Elementary eigenfunctions of NLi⁹⁺ at E = −2

An electron in ℝ³ has H = −½Δ − 7/r_A − 3/r_B in atomic units, with A and B fixed R apart. In ξ = (r_A+r_B)/R and η = (r_B−r_A)/R, some eigenfunctions are an exponential times a polynomial. At which distances does that happen for axial angular momentum 1 and energy −2? Which levels are these, and what bounds follow at other R?

Bounds are rounded outwards (lower ones down, upper ones up). Slacks come from the printed bounds.

Put p = R and ψ = (x+iy)f(ξ)g(η), with AB along z. Then 2r_Ar_B(H + 2) acts on fg as X + Y, where
X = −(ξ²−1)∂² − 4ξ∂ + p²(ξ²−1) − 10pξ and Y = −(1−η²)∂² + 4η∂ + p²(1−η²) − 4pη,
the last coefficients being R times the charges' sum 10 and difference 4. A solution needs Xf = αf and Yg = −αg. With s = ξ − 1, X acts as follows on the powers of s that multiply e^(−ps):
1 → −6p − 6ps,
s → −4 + (−2p − 4)s − 4ps²,
s² → −12s + (2p − 10)s² − 2ps³,
s³ → −24s² + (6p − 18)s³.
So it keeps polynomials of degree 3. In w = −η − 1, −Y has the same form, and keeps those of degree 0:
1 → 0.

The constant forces α = 0. The leading minors of minus the 4×4 tridiagonal matrix are
6p,
12p²,
−24p³ − 168p²,
144p⁴ − 3024p².
The last vanishes, for p ≠ 0, exactly when p² − 21 = 0. That has one positive root. The zeros of f on ξ > 1 and of g on |η| < 1 then say which level it is, by Sturm's theorem, and it is named after its united-atom limit.

p ≈ 4.583, R₀ in [4.5825, 4.5826], α = 0: f ≈ (ξ+0.83)(ξ−1.17)(ξ−1.63)e^(−pξ) has 2 nodes and g ≈ e^(pη) has no node, so this is 4pπ.

By the virial theorem the product RE falls along a level as R grows. So (−2)R₀/R is a lower bound at every R < R₀, and an upper bound at every R > R₀. Here it is beside enclosures from long Laguerre and Legendre series with proved tails, the slack being its distance from their nearer end:
level | R | bound | enclosure | slack/(−E)
4pπ | 4.5 | E ≥ −2.037 | [−2.007, −2.006] | 1.5%
4pπ | 5 | E ≤ −1.833 | [−1.972, −1.971] | 7.0%